The ground-state spin of spins 2 on a 2×5 grid

All 10 sites have spin s = 2. H = Σ J Sᵢ·Sⱼ over 13 bonds:
J = 4 on 1–2, 2–3, 4–5, 6–7, 8–9, 9–10
J = 3 on 1–6, 5–10
J = −1 on 2–7, 3–4, 3–8, 4–9, 7–8
Without diagonalizing, which total spin from 0 to 20 has the least energy E(S)? M is the total Sᶻ.

Bounds are rounded outwards (lower ones down, upper ones up). Differences and the percentage come from the printed bounds.

Lieb–Mattis fails on the loop 1–2–7–6–1, with its 3 antiferromagnetic bonds. A best collinear state turns 2, 5, 6, 9 down and frustrates 2–7, 4–9, for an energy −140 + 2×8 = −124 and |M| = 4.

S(A) sums the spins on the sites A, and a ⊗ b → c gives the sizes of two spins and of their sum. In a coupled state Sᵢ acts as gᵢS(A) (projection theorem), with g = 1 at first. Joining A to B adds the energy K times the product S(A)·S(B), where K = Σ J gᵢgⱼ over the bonds between them:
  Align S(1,3) to 4: g = 1/2.
  Align S(8,10) to 4: g = 1/2.
  S(8,10) with S₉, 4 ⊗ 2 → 2: product (6 − 20 − 6)/2 = −10, K = 2×4×(1/2) = 4, energy −40; g scales by (20 − 10)/6 = 5/3 and −2/3.
  S(1,3) with S₂, 4 ⊗ 2 → 2: product (6 − 20 − 6)/2 = −10, K = 2×4×(1/2) = 4, energy −40; g scales by (20 − 10)/6 = 5/3 and −2/3.
  S(1,2,3) with S₇, 2 ⊗ 2 → 4: product (20 − 6 − 6)/2 = 4, K = −1×(−2/3) = 2/3, energy 8/3; g scales by 1/2 and 1/2.
  S₄ with S(8,9,10), 2 ⊗ 2 → 4: product (20 − 6 − 6)/2 = 4, K = −1×(−2/3) = 2/3, energy 8/3; g scales by 1/2 and 1/2.
  S(4,8,9,10) with S₅, 4 ⊗ 2 → 2: product (6 − 20 − 6)/2 = −10, K = 4×(1/2) + 3×(5/12) = 3.25, energy −32.5; g scales by (20 − 10)/6 = 5/3 and −2/3.
  S(1,2,3,7) with S₆, 4 ⊗ 2 → 2: product (6 − 20 − 6)/2 = −10, K = 3×(5/12) + 4×(1/2) = 3.25, energy −32.5; g scales by (20 − 10)/6 = 5/3 and −2/3.
  S(1,2,3,6,7) with S(4,5,8,9,10), 2 ⊗ 2 → 4: product (20 − 6 − 6)/2 = 4, K = −2×1×(25/36)×(5/6) − 1×(25/36)×(25/36) = −2125/1296, energy −2125/324.
So min E ≤ −2×40 + 2×8/3 − 2×32.5 − 2125/324 < −146.22, with S = 4. A matrix-product state certifies E(4) ≤ −150.56. Any sector with a lower bound above that is out.

Split H − 10.2M into solvable pieces, whose minima add up to a lower bound. M′ is a piece's own M:
  1.8 S₂·S₃ − 3.6M′ is least at 2 ⊗ 2 → 1: 1.8×(−5) − 3.6×1 = −12.6; likewise S₈·S₉
  −S₂·S₇ is least at 2 ⊗ 2 → 4: −4; likewise S₄·S₉
  −S₃·S₄ is least at 2 ⊗ 2 → 4: −4; likewise S₇·S₈
  −S₃·S₈ is least at 2 ⊗ 2 → 4: −4
  2.8 S₄·S₅ − 6.6M′ is least at 2 ⊗ 2 → 2: 2.8×(−3) − 6.6×2 = −21.6; likewise S₆·S₇
  1.8 S₁·S(2,6) is least at 2 ⊗ 4 → 2: 1.8×(−10) = −18; likewise S₁₀·S(5,9)
  2.2 S₂·S(1,3) − 6.6M′ is least at 2 ⊗ 4 → 2: 2.2×(−10) − 6.6×2 = −35.2; likewise S₉·S(8,10)
  1.2 S₅·S(4,10) − 3.6M′ is least at 2 ⊗ 4 → 2: 1.2×(−10) − 3.6×2 = −19.2; likewise S₆·S(1,7)
Bonds in several pieces get their full J: 2.2 + 1.8 = 4 on 1–2, 2–3; 1.8 + 1.2 = 3 on 1–6; 2.8 + 1.2 = 4 on 4–5 (and bonds equivalent by symmetry). The pieces' fields total 6.6 + 3.6 = 10.2 on every site. The sum is −2×12.6 − 2×4 − 2×4 − 4 − 2×21.6 − 2×18 − 2×35.2 − 2×19.2 = −233.2, so at M = S, E(S) ≥ −233.2 + 10.2S. That reaches −150.56 at S ≈ 8.10, and excludes S ≥ 9.

A moment bound minimizes ⟨H⟩ requiring only ⟨O†O⟩ ≥ 0 for spin polynomials O of a given degree (at degree 3, scalars and vectors on connected sites), and that S² acts as S(S+1) in the moments used. Optimality adds two facts about a sector's lowest state: ⟨[H, Sᵢ·Sⱼ×Sₖ]⟩ = 0, and ⟨[O, [H, O]]⟩ ≥ 0 for O = Σ c Sᵢ·Sⱼ. Certified bounds on E(S) (costs are for S = 4), with a dash where one wasn't run:
S | multiplets | degree 1 (25 moments, <0.1 s) ≥ | degree 2 (560, 0.5 s) ≥ | + optimality (560, 0.8 s) ≥ | + degree 3 (2100, 6 s) ≥ | trial ≤
0 | 19,845 | −161.72 | −137.77 | – | – | –
1 | 56,925 | −170.01 | −141.22 | – | – | –
2 | 86,725 | −175.70 | −145.08 | – | – | –
3 | 106,050 | −180.49 | −148.45 | −148.24 | −147.54 | −147.30
4 | 113,706 | −184.52 | −151.09 | −150.96 | −150.61 | −150.56
5 | 110,529 | −182.85 | −145.40 | −145.11 | −144.17 | −143.80
6 | 98,945 | −176.47 | −138.11 | – | – | –
7 | 82,215 | −168.96 | −129.57 | – | – | –
8 | 63,645 | −160.30 | −119.81 | – | – | –
The spins not listed are already excluded.

Degree 1 removes none; degree 2 removes S = 0 to 3 and 5 to 8. E(4) is enclosed to 0.05 (0.033% of 150.56). So the ground state has S = 4, as the collinear state suggests. The lowest level of another spin lies between −147.54 + 150.56 = 3.02 and −147.3 + 150.61 = 3.31 higher.

Uncertified mean ⟨Sᶻᵢ⟩ at M = S = 4 in the last relaxation (trial state in brackets): 1.52 (1.53) on {1,10}, −1.36 (−1.36) on {2,9}, 1.63 (1.63) on {3,8}, 1.59 (1.59) on {4,7}, −1.39 (−1.39) on {5,6}. Over all sites they add up to M, apart from rounding.